Hydrogen at the focus of a hard half spheroid

Let r₁ and r₂ be the distances from z = −1 and z = 1 on the axis. An electron is kept to r₁ + r₂ < 10 and z > 0, with ψ = 0 on the boundary and H = −½∇² − 1/r₂, in atomic units. Enclose E, the lowest level with L_z = 2, in the 3D continuum.

Bounds are rounded outwards (lower ones down, upper ones up), as are the least and greatest ratios before they are added. Gaps come from the printed numbers.

Removing the wall gives E ≥ −1/18. The ball of radius 1 about the nucleus fits inside, so a local-energy bound in it gives E ≤ 14.97. The ball of radius 5 contains the cavity, so a local-energy bound in it gives E ≥ 0.32911.

With ξ, η = (r₁ ± r₂)/2 and ψ = (x + iy)² f(ξ)g(η), 2r₁r₂(H − ε)ψ/ψ = α(ξ) + β(η), where
  αf = (1 − ξ²)f″ − 6ξf′ − (2εξ² + 2ξ)f,
  βg = (η² − 1)g″ + 6ηg′ + (2εη² − 2η)g.
For positive f and g that vanish at the wall, min α + min β ≥ 0 proves E ≥ ε, and max α + max β ≤ 0 proves E ≤ ε, since (H − ε)ψ/ψ then has one sign (Barta). Put ξ = 1 + 4t in f and η = 1 − t in g, with derivatives in t from now on. When a quotient's numerator and denominator are expanded in t^j(1 − t)^(n − j), it is a weighted mean of the ratios of their coefficients.

At ε = 0.62:
  αf = −(½t + t²)f″ − (1.5 + 6t)f′ − (3.24 + 17.92t + 19.84t²)f, and a finite α needs f″(1) = −5f′(1),
  f = (1 − t)(10 + 22t − 34t² − 5t³ + 19t⁴ − 6t⁵) = 10 + 12t − 56t² + 29t³ + 24t⁴ − 25t⁵ + 6t⁶,
  α = (−50.4 − 116.48t + 218.02t² − 94.5t³ − 7.4t⁴ + 174.16t⁵ − 269.44t⁶ + 119.04t⁷)/(10 + 22t − 34t² − 5t³ + 19t⁴ − 6t⁵),
  with ratios −50.4/10 ≈ −5.040, −469.28/92 ≈ −5.101, −1539.26/308 ≈ −4.998, −2515.6/505 ≈ −4.981, −2298.8/449 ≈ −5.120, −1040.44/221 ≈ −4.708, −282.9/57 ≈ −4.963, −27/6 ≈ −4.500.
  βg = −(2t − t²)g″ − (6 − 6t)g′ − (0.76 + 0.48t − 1.24t²)g, and a finite β needs g″(1) = 0,
  g = (1 − t)(22 − t − t² + t³) = 22 − 23t + 2t³ − t⁴,
  β = (121.28 − 9.8t − 31.48t² + 34.48t³ − 1.72t⁴ + 1.24t⁵)/(22 − t − t² + t³),
  with ratios 121.28/22 ≈ 5.513, 596.6/109 ≈ 5.473, 1142.12/215 ≈ 5.312, 1094.04/212 ≈ 5.161, 540/105 ≈ 5.143, 114/21 ≈ 5.429.
Since −5.12 + 5.14 > 0, E ≥ 0.62.

At ε = 0.66:
  αf = −(½t + t²)f″ − (1.5 + 6t)f′ − (3.32 + 18.56t + 21.12t²)f,
  f = (1 − t)(3 + 8t − 11t² − 3t³ + 7t⁴ − 2t⁵) = 3 + 5t − 19t² + 8t³ + 10t⁴ − 9t⁵ + 2t⁶,
  α = (−17.46 − 43.74t + 69.18t² − 22.34t³ − 5.24t⁴ + 72.08t⁵ − 110.72t⁶ + 42.24t⁷)/(3 + 8t − 11t² − 3t³ + 7t⁴ − 2t⁵),
  with ratios −17.46/3 ≈ −5.8200, −165.96/29 ≈ −5.7228, −559.92/100 ≈ −5.5992, −943.64/167 ≈ −5.6505, −888.7/150 ≈ −5.9247, −408.64/74 ≈ −5.5222, −110.4/19 ≈ −5.8105, −16/2 ≈ −8.0000.
  βg = −(2t − t²)g″ − (6 − 6t)g′ − (0.68 + 0.64t − 1.32t²)g,
  g = (1 − t)(11 + t − 2t² + t³) = 11 − 10t − 3t² + 3t³ − t⁴,
  β = (52.52 + 40.28t − 68.76t² + 37.92t³ − 3.28t⁴ + 1.32t⁵)/(11 + t − 2t² + t³),
  with ratios 52.52/11 ≈ 4.7745, 302.88/56 ≈ 5.4086, 617.56/112 ≈ 5.5139, 598.52/111 ≈ 5.3921, 290/55 ≈ 5.2727, 60/11 ≈ 5.4545.
Since −5.522 + 5.514 < 0, E ≤ 0.66.

Polynomials fitted to flatten α and β do better, and are checked exactly. Numerical solutions guide the fits and each ε. The ranges are taken at ε ≈ E, and gaps are relative to the rise 0.694 above the free level. Degrees 2 and 3 gave no enclosure.
degree | range of α | range of β | lower | upper | relative gap | seconds
4 | 0.61 | 0.14 | 0.608 | 0.659 | 0.073 | 0.2
6 | 0.019 | 0.0082 | 0.6374 | 0.6389 | 0.0022 | 0.1
8 | 0.0017 | 4.1e-4 | 0.63807 | 0.63819 | 1.7e-4 | 0.1
11 | 4.0e-5 | 4.0e-6 | 0.6381252 | 0.6381276 | 3.5e-6 | 0.2
15 | 3.2e-7 | 6.9e-9 | 0.638126346 | 0.638126365 | 2.7e-8 | 0.2
α and β approach the separation constants −5.331 and 5.331 (uncertified).

Varying the wall's ξ:
wall's ξ | lower | upper
3.8 | 1.274014 | 1.274015
5 | 0.638126 | 0.638127
6.6 | 0.301048 | 0.301049
8.2 | 0.154844 | 0.154846